Spin-polarized electrons in the n = 2 Landau level at ν = 1/3 with Rytova–Keldysh repulsion: bounds in the thermodynamic limit

Spin-polarized electrons are restricted to the n = 2 Landau level of the infinite plane, at filling ν = 1/3. In units of the magnetic length ℓ and e²/ℓ, the potential's Fourier transform is 2πf(q)/q with f = 1/(1 + 5 q), the level's form factor is F(q) exp(−q²/4) with F = 1 − q² + (1/8) q⁴, and a uniform background cancels the q = 0 term. Bound e, the least energy per particle of a translation-invariant state.

Bounds are rounded outwards (lower ones down, upper ones up). Gaps come from the printed numbers.

A full level has the exchange energy −X, with X = ½∫ f F² exp(−q²/2) dq ≈ 0.131734 (rounded up), and uniform Hartree–Fock has e₀ = −νX ≈ −0.04391. Fourier components b_G of the local filling add Σ b_G² U(G)/(2ν), where U is the direct minus the exchange potential. These periodic states (the crystals are triangular), averaged over translations, bound e from above. Each shows its first shells with |b_G| > 0.002, with U at the unrounded G, and r collects the other shells and the rounding.
Stripes of wave number 1, G ≈ 1.00, 2.00, 4.00: e₀ + (3/2)·[2·0.276²·(−0.237) + 2·0.138²·(−0.214) + 2·0.069²·(−0.180) + r] ≤ −0.115, with r ≈ −0.002.
Electron crystal, G ≈ 1.56, 2.69, 3.11: e₀ + (3/2)·[6·0.182²·(−0.218) + 6·0.055²·(−0.205) + 6·0.029²·(−0.197) + r] ≤ −0.116, with r ≈ −8×10⁻⁵.
Two-electron bubbles, G ≈ 1.10, 1.90, 2.20: e₀ + (3/2)·[6·0.172²·(−0.236) + 6·0.013²·(−0.214) + 6·0.021²·(−0.212) + r] ≤ −0.12002, with r ≈ −0.008077.
Three-electron bubbles, G ≈ 0.90, 1.56, 1.80: e₀ + (3/2)·[6·0.170²·(−0.231) + 6·0.006²·(−0.218) + 6·0.027²·(−0.215) + r] ≤ −0.11833, with r ≈ −0.008573.

The pair projector on relative angular momentum m has the Fourier transform 4π L_m(q²) exp(−q²/2), with Laguerre's L_m. A positive-definite interaction costs at least its Hartree energy less its self-energy, which for that projector is ν − (−1)^m per particle. Pairs with even m don't occur, so their energies can be changed freely, and the others can be lowered. So add any pair energies w_m with w_m ≤ 0 for odd m and P(q) = f F² + 2q Σ w_m L_m(q²) ≥ 0 for q ≥ 0. Then e ≥ −X − (2/3) Σ_even w_m + (4/3) Σ_odd w_m.
With w₀, …, w₆ = −0.0054, 0, −0.0028, −0.0016, −0.0038, −0.001, 0, Σ w_m L_m(x) = −0.0146 + 0.0306 x − 0.0404 x²/2! + 0.0268 x³/3! − 0.0088 x⁴/4! + 0.001 x⁵/5!, at x = q². An exact root count shows P ≥ 0, with local minima of 6.7×10⁻⁵ at q ≈ 1.09, 0.00011 at q ≈ 2.47 and 0.019 at q ≈ 3.80. So e ≥ −0.131734 + (−2/3)·(−0.012) + (4/3)·(−0.0026) ≥ −0.12721.

The table gives nearly the best such bound, with w_m to six places, as more m are used, so its rows are separate certificates that can beat the more coarsely rounded working above. It also describes the dual optimum (uncertified): the rings where P = 0, which carry all its structure factor, and its pairs per particle in each channel, which would be 2/3 without correlations.
m ≤ | e ≥ | gap | first rings, q | pairs, m = 1, 3, … | time
0 | −0.13174 | 15% | – | – | 40 ms
2 | −0.13174 | 15% | – | – | 0.1 s
4 | −0.13174 | 15% | – | – | 0.1 s
6 | −0.12718 | 9.4% | 1.09, 2.48, 3.78 | 0.69, 0, 0 | 0.3 s
8 | −0.12673 | 8.8% | 1.10, 2.38, 3.46 | 0.65, 0, 0, 0.53 | 0.3 s
12 | −0.12672 | 8.8% | 1.10, 2.38, 3.45 | 0.65, 0, 0, 0.58 | 0.3 s
20 | −0.12670 | 8.8% | 1.10, 2.36, 3.37 | 0.65, 0, 0, 0.68 | 0.5 s
32 | −0.12670 | 8.8% | 1.10, 2.35, 3.17 | 0.64, 0, 0, 0.75 | 1 s
So −0.12670 ≤ e ≤ −0.12002, with the lower bound from the row m ≤ 20, whose own certificate isn't printed. Gaps are shares of e₀ − (−0.12002) = 0.07611, and include the trial state's error.

Other fillings, with m ≤ 20:
ν | e ≥ | e ≤ | best state tried
1/6 | −0.12241 | −0.11691 | electron crystal
1/4 | −0.12482 | −0.11820 | two-electron bubbles
2/5 | −0.12791 | −0.12070 | three-electron bubbles
1/2 | −0.12878 | −0.12185 | three-electron bubbles